Local energies of the spin-½ XXZ branched chain

Each cell n ∈ ℤ has spins aₙ, bₙ and cₙ of length ½ (ħ = 1), and

H = Σₙ [−(aˣₙcˣₙ + aʸₙcʸₙ) − (cˣₙaˣₙ₊₁ + cʸₙaʸₙ₊₁) − 0.5 (aᶻₙcᶻₙ + cᶻₙaᶻₙ₊₁) + aˣₙbˣₙ + aʸₙbʸₙ + 0.5 aᶻₙbᶻₙ].

Bound the ground-state energy per cell, e, by Barta's inequality with Jastrow functions.

Bounds are rounded outwards (lower ones down, upper ones and ⟨H⟩ up), but a fraction's decimal after ≈ is rounded to the nearest. Gaps come from the printed bounds.

Turning every bₙ by π about z leaves no positive off-diagonal element. The ground state is then nonnegative, so for any ψ > 0, e is an average of the local energy Hψ/ψ per cell over configurations, and at least its minimum. A pattern lists the sites in the order a₁, b₁, c₁, a₂, … and repeats.

For ψ = 1 the local energy is −0.125 on ↑↑↑, −0.625 on ↑↑↓, −0.875 on ↑↓↑, −1.375 on ↑↓↓, −1 on ↑↑↓↑↓↓ and −1.125 on ↑↓↑↑↓↓, and a search of all patterns finds nothing lower than −1.375.

For ψ = Πₙ u^(2 aᶻₙbᶻₙ) v^(2 bᶻₙcᶻₙ) w^(2 cᶻₙaᶻₙ₊₁), lowering aᶻₙ and raising cᶻₙ multiplies ψ by u^(−2bᶻₙ) v^(2bᶻₙ) w^(−2cᶻₙ₋₁ + 2aᶻₙ₊₁); lowering cᶻₙ and raising aᶻₙ₊₁, by u^(2bᶻₙ₊₁) v^(−2bᶻₙ); lowering aᶻₙ and raising bᶻₙ, by v^(2cᶻₙ) w^(−2cᶻₙ₋₁) (with the values before the move).

pattern | local energy | at u = 11/15, v = 16/15, w = 15/16
↑↑↑ | −0.125 | −0.1250
↑↑↓ | 0.375 − 0.5(u⁻¹v + u⁻¹vw²) | −0.9915
↑↓↑ | −0.375 − 0.5vw⁻¹ | −0.9439
↑↓↓ | 0.125 − 0.5(v⁻¹w + uv⁻¹ + uv⁻¹w²) | −0.9603
↑↑↓↓↑↓ | −0.5u⁻¹v − 0.25vw⁻¹ | −1.0117
↑↓↑↓↑↓ | −0.125 − 0.5(vw + uv) | −1.0161
↑↓↓↓↑↑ | −0.125 − 0.5(v⁻¹w⁻¹ + uv⁻¹w⁻²) | −1.0161

Each piece of the local energy depends on at most five consecutive spins, so a configuration is a path through overlapping words, and the lowest is a cycle. The table shows a few, including the lowest from a search of them all, the pattern ↑↓↑↓↑↓, so e ≥ −1829/1800 ≈ −1.0161.

A matrix-product state of bond dimension 32 gives e ≤ −0.932. Each row below optimizes one factor for every product of z components of its type and of even degree. Distances count places in the order above. The factors printed above were simplified, so a row of the same type can do better. A gap is the distance to −0.932 as a fraction of |e| ≈ 0.932.

products | factors | e ≥ | gap | some lowest patterns | ⟨H⟩ in ψ | time
pairs, distance ≤ 1 | 3 | −1.004 | 7.7% | ↑↑↓, ↑↓↓, ↓↑↑ | −0.843 | 0.02 s
pairs, distance ≤ 2 | 6 | −0.988 | 6.0% | ↑↑↑↓↓↓, ↑↑↓↓↓↑, ↑↓↑↑↓↓ | −0.897 | 0.02 s
pairs, distance ≤ 3 | 9 | −0.969 | 4.0% | ↑↑↑↓↓↓, ↑↑↓↓↓↑, ↑↓↑↑↓↓ | −0.899 | 0.04 s
pairs, distance ≤ 4 | 12 | −0.963 | 3.3% | ↑↑↑↓↓↓, ↑↑↓↓↓↑, ↑↓↑↑↓↓ | −0.909 | 0.1 s
pairs, distance ≤ 5 | 15 | −0.954 | 2.4% | ↓↑↑↓↑↑↓↑↓, ↑↓↑↑↓↓↓↑↑↓↑↓, ↑↓↑↓↑↓↓↑↑↑↓↓ | −0.914 | 0.7 s
degree ≤ 4, distance ≤ 3 | 12 | −0.969 | 4.0% | ↑↑↑↓↓↓, ↑↑↓↑↓↓, ↑↑↓↓↓↑ | −0.884 | 0.3 s
degree ≤ 4, distance ≤ 4 | 24 | −0.963 | 3.3% | ↑↑↑↓↓↓, ↑↑↓↓↓↑, ↑↓↑↑↓↓ | −0.907 | 0.9 s

So local energies and that state give −0.954 ≤ e ≤ −0.932. The lower bound comes from the optimized factors of the row “pairs, distance ≤ 5”, by a separate certificate that is not printed. For comparison, locally translation-invariant density matrices on nine spins give e ≥ −0.943 (0.9 s), a gap of 0.011, which is 2.0 times narrower than the 0.022 of local energies. Altogether, with those density matrices, −0.943 ≤ e ≤ −0.932.